Lower bounds from smaller clusters, for charges (+3, +3, −2, −2) of masses (2, 2, 1, 1)

Four point charges move in continuous three-dimensional space, with H = Σ pᵢ²/2mᵢ + Σᵢ<ⱼ qᵢqⱼ/rᵢⱼ and ħ = 1. Particles 1 to 4 have charges +3, +3, −2, −2 and masses 2, 2, 1, 1. E is the bottom of the spectrum, at zero total momentum, with identical particles symmetric in space. Labels such as 13 name groups of particles. Bound E by splitting H.

Bounds are rounded outwards (lower ones down, upper ones up). Gaps, and percentages of them, come from the printed numbers.

If H is split into pieces, E is at least the sum of their ground energies. An attraction −g/r with kinetic energy νk²/2, where the momentum k is conjugate to the separation, has the ground energy −g²/(2ν). An isolated pair has ν = 1/mᵢ + 1/mⱼ:
attracting pairs | g | ν | energy alone
13, 14, 23, 24 | 6 | 1.5 | −12

Drop the repulsions (12, 34) and divide each particle's kinetic energy equally among its attractions. Rounded down, the pairs get ν₁₃ = ν₁₄ = ν₂₃ = ν₂₄ = 0.75, so E ≥ −½[4 × 36/0.75] = −96.000. Tuning the shares was found to gain under 1%.

At zero total momentum p₁ can be eliminated, and any combination Σcₙpₙ with cⱼ − cᵢ = 1 (and c₁ = 0) is conjugate to the separation of i and j. A semidefinite program picks
k₁₃ = 0.482p₂ + p₃ + 0.318p₄, ν₁₃ = 1.073
k₁₄ = 0.482p₂ + 0.318p₃ + p₄, ν₁₄ = 1.073
k₂₃ = −0.482p₂ + 0.518p₃ − 0.165p₄, ν₂₃ = 1.073
k₂₄ = −0.482p₂ − 0.165p₃ + 0.518p₄, ν₂₄ = 1.073
To three decimals, Σνk² is 0.997p₂² + 1.499p₃² + 1.499p₄² + 0.998p₂·p₃ + 0.998p₂·p₄ + 0.998p₃·p₄, and twice the kinetic energy is p₂² + 1.5p₃² + 1.5p₄² + p₂·p₃ + p₂·p₄ + p₃·p₄. Unrounded, the latter minus the former is positive semidefinite. So E ≥ −½[4 × 36/1.073] ≥ −67.102.

A triple can also keep part of a repulsion. Each takes a positive part of the kinetic form, which fixes its three ν (rounded here, with their shares of the isolated values; the rest of each is spent in triples that lack that pair). Its energy is at least inf (hφ)/φ for its Hamiltonian h and any φ > 0 (Barta). Here log φ is a polynomial of 255 terms in compactified distances, and Bernstein expansions verify the infimum. With optimized shares:
134 (and likewise 234): potential −1.8/r₁₃ − 1.8/r₁₄ + 2/r₃₄, with ν₁₃ = 0.4340 (29%), ν₁₄ = 0.4340 (29%), ν₃₄ = 0.0437 (2.2%). Its pair 13 alone would have −3.733, and the triple is above −3.8864.
123 (and likewise 124): potential −4.2/r₁₃ − 4.2/r₂₃ + 4.5/r₁₂, with ν₁₃ = 1.029 (69%), ν₂₃ = 1.029 (69%), ν₁₂ = 0.099 (9.9%). Its pair 13 alone would have −8.571, and the triple is above −9.1897.
So E ≥ −2 × 3.8864 − 2 × 9.1897 ≥ −26.153.

From above, the separately calculated fragments 13 + 24 give E ≤ −24.000, which 200 correlated Gaussians don't improve. Relative to that energy:
pieces | E ≥ | gap | seconds
pairs, equal shares | −96.000 | 300% | –
pairs, mixed momenta | −67.102 | 180% | 0.02
triples | −26.153 | 9.0% | 29
Thus −26.153 ≤ E ≤ −24.000, from the row for triples. Triples close 95% of the gap that pairs leave.

The rest is uncertified. The triples' own trial energies add up to −26.026, so up to about 5.9% of their gap comes from bounding them, and the rest from the splitting. With the repulsions dropped, the best triples would give about −64.8. The last column is the loss, relative to |E|, of the best splitting without that triple and its copies.
triple | loss without it
134 (×2) | 34%
123 (×2) | 105%